Choosing moments to bound the energy of the anion of naphthalene in the Pariser–Parr–Pople model

The neutral parent is C₁₀H₈, with the SMILES c1ccc2ccccc2c1. Its 10 carbons, numbered in that order, have one π orbital each, and the 11 bonds are 1–2–…–10, 1–10 and 4–9. The Hamiltonian is H = −t Σ hᵢⱼ + U Σ nᵢ↑nᵢ↓ + Σ Vᵢⱼ(nᵢ − 1)(nⱼ − 1), where hᵢⱼ = Σσ (c†ᵢσ cⱼσ + h.c.) hops along a bond. Here t = 2.4 eV and U = 8 eV. The geometry is idealized as flat, with bonds of 1.4 Å and regular rings. The last sum has each pair of atoms once. At r Å apart, Vᵢⱼ is the screened form U/(2√(1 + 0.6117r²)) rounded to 0.01 eV, which at the shortest distances gives 2.70 eV at 1.40 Å, 1.87 eV at 2.42 Å and 1.66 eV at 2.80 Å.

E₀ is the lowest energy of this finite lattice model with 11 π electrons. Which of 10 families of constraints raise a lower bound on it most?

Bounds are rounded outwards (lower ones down, upper ones up), and in the table of candidates, shares between 1.5% and 2% are rounded down. Unless stated otherwise, gaps and percentages come from the printed numbers.

The Hückel levels are ±5.527, ±3.883, ±3.127, ±2.400 and ±1.483 eV, so 11 free electrons leave an open shell, with one in the orbital at 1.483 eV, at a total of −31.36 eV. With the interaction, the best determinant found gives E₀ ≤ −12.802 eV, and a Lanczos vector of spin 1/2 over 52,920 determinants gives E₀ ≤ −14.503 eV. Their difference, 1.701 eV, serves as the correlation energy.

A ground state chosen with total Sᶻ = ½ makes the matrix ⟨A†B⟩ positive semidefinite for A, B in any list of operators, and has ⟨A†(Σnᵢ − 11)⟩ = ⟨A†(Sᶻ − ½)⟩ = 0, so the least ⟨H⟩ under these conditions is a lower bound. The first list has 1, cᵢσ, nᵢ, nᵢ↑nᵢ↓, cᵢ↑cᵢ↓, the spins Sᵢ and their adjoints. Averaging over the four permutations of the atoms that preserve H leaves 183 unknown moments, and the bound is −23.957 eV. No state has the optimal moments found. They make atom 4 empty, single and double with probabilities p₀ = 0.000, p₁ = 0.978 and p₂ = 0.022, for which Cauchy–Schwarz limits √(⟨h₃₄⟩² + ⟨h₄₅⟩² + ⟨h₄₉⟩²) to √(8p₁)(√p₀ + √p₂) = 0.41, yet they have √(1.109² + 1.109² + 1.036²) = 1.88.

At atom 4 the equations of motion are
  [c₄↑, H] = −2.4c₃↑ − 2.4c₅↑ − 2.4c₉↑ + 8n₄↓c₄↑ + φc₄↑,
  [n₄↓c₄↑, H] = 8n₄↓c₄↑ + φn₄↓c₄↑ − 2.4(n₄↓c₃↑ − S⁻₄c₃↓ + c†₃↓c₄↑c₄↓) − 2.4(n₄↓c₅↑ − S⁻₄c₅↓ + c†₅↓c₄↑c₄↓) − 2.4(n₄↓c₉↑ − S⁻₄c₉↓ + c†₉↓c₄↑c₄↓),
where φ = 2.7(n₃ − 1) + 2.7(n₅ − 1) + 2.7(n₉ − 1) + 1.87(n₂ − 1) + … is the potential of the other atoms.
They suggest some of these 10 candidates, each taken together with adjoints, spin-rotated images and i ↔ j:
- Hubbard operators: nᵢ↓cᵢ↑ on the 10 atoms
- bond hops: c†ᵢσ cⱼσ′ on the 11 bonds
- spin-dressed electrons: Sᶻᵢcⱼ↑ + S⁻ᵢcⱼ↓ on the 11 bonds
- charge-dressed electrons: nᵢcⱼ↑ on the 11 bonds
- spin-3/2 operators: S⁺ᵢcⱼ↓ on the 11 bonds
- distant spin dressings: Sᶻᵢcₖ↑ + S⁻ᵢcₖ↓ on the 14 pairs i, k two bonds apart
- distant hops: c†ᵢσ cₖσ′ on the 14 pairs i, k two bonds apart
- two-site density matrices: ρ ⪰ 0 on the 11 bonds
- three-site density matrices: ρ ⪰ 0 on the 14 connected triples
- stationarity conditions: ⟨[H, A†B]⟩ = 0, true of any eigenstate, for A and B of the form cᵢ↑ or nᵢ↓cᵢ↑

Each round tries every candidate left. The table gives the share of the remaining gap that it closes, and the best is kept. A row ends when its family is kept. We stop after five rounds. Figures for sets whose bounds aren't printed use unrounded values.

candidate | round 1 | round 2 | round 3 | round 4 | round 5
Hubbard operators | 70% | 27% | 8% | 12% | 20%
bond hops | 75%
spin-dressed electrons | <0.1% | 25% | 13% | 17%
charge-dressed electrons | 36% | 3% | 1% | 1% | 4%
spin-3/2 operators | <0.1% | 2% | 0.1% | 0.1% | 1%
distant spin dressings | <0.1% | 2% | 0.5% | 1% | 10%
distant hops | 1% | 39%
two-site density matrices | 28% | 0.3% | 4% | 0% | 0%
three-site density matrices | 64% | 13% | 15%
stationarity conditions | 0% | 0.2% | 1% | 1.7% | 1%

round | added | moments | largest block | seconds for the kept set | E₀ ≥ | gap/correlation energy
1 | bond hops | 548 | 21 | 1.1 | −16.884 | 140%
2 | distant hops | 1296 | 35 | 7.9 | −15.952 | 85%
3 | three-site density matrices | 1795 | 35 | 14 | −15.740 | 73%
4 | spin-dressed electrons | 1913 | 35 | 15 | −15.524 | 60%
5 | Hubbard operators | 2007 | 35 | 16 | −15.323 | 48%

The distant hops work together with the bond hops: they raise the bound by 0.129 eV in round 1, but by 0.932 eV in round 2. Once the bond hops are in, the gain from Hubbard operators falls from 6.659 eV to 0.653 eV. Leaving one family out of the final set multiplies its gap by 1.60 (bond hops), 1.18 (distant hops), 1.14 (three-site density matrices), 1.33 (spin-dressed electrons) and 1.25 (Hubbard operators).

Here are some uncertified moments of the optima found, beside the symmetry-averaged trial state's. Some spin correlations are left out.

moment | round 1 | round 2 | round 5 | trial state
⟨n₁⟩ | 1.105 | 1.102 | 1.097 | 1.091
⟨n₃⟩ | 1.112 | 1.119 | 1.129 | 1.149
⟨n₄⟩ | 1.066 | 1.058 | 1.048 | 1.020
⟨n₁↑n₁↓⟩ | 0.201 | 0.197 | 0.214 | 0.228
⟨n₃↑n₃↓⟩ | 0.199 | 0.204 | 0.226 | 0.256
⟨n₄↑n₄↓⟩ | 0.185 | 0.186 | 0.203 | 0.205
⟨h₁₂⟩ | 1.210 | 1.147 | 1.209 | 1.276
⟨h₁,₁₀⟩ | 1.154 | 1.159 | 1.145 | 1.139
⟨h₃₄⟩ | 1.092 | 1.046 | 1.052 | 1.059
⟨h₄₉⟩ | 1.038 | 0.932 | 0.947 | 0.976
⟨S₁·S₂⟩ | – | – | −0.256 | −0.252
⟨S₁·S₁₀⟩ | – | – | −0.227 | −0.194
⟨S₃·S₄⟩ | – | – | −0.191 | −0.167
⟨S₄·S₉⟩ | – | – | −0.135 | −0.135

With the multipliers checked in interval arithmetic, the families kept give −15.323 ≤ E₀ ≤ −14.503 eV. For the plain Hubbard model on the same graph, in units of t, here is the bracket with the first list and Hubbard operators, and the share of it that one more family closes.

model | Hubbard, U = 1t | Hubbard, U = 2t | Hubbard, U = 4t
E₀ ≤ | −10.214 | −7.659 | −3.398
E₀ ≥ | −10.385 | −8.185 | −4.569
bond hops | 1% | 4% | 2%
spin-dressed electrons | 52% | 52% | 47%
charge-dressed electrons | 25% | 19% | 14%
spin-3/2 operators | 4% | 3% | 2%
distant spin dressings | 31% | 25% | 22%
distant hops | 0% | 0% | 0%
two-site density matrices | 2% | 3% | 7%
three-site density matrices | 14% | 23% | 34%
stationarity conditions | 0.1% | 0.2% | 0.3%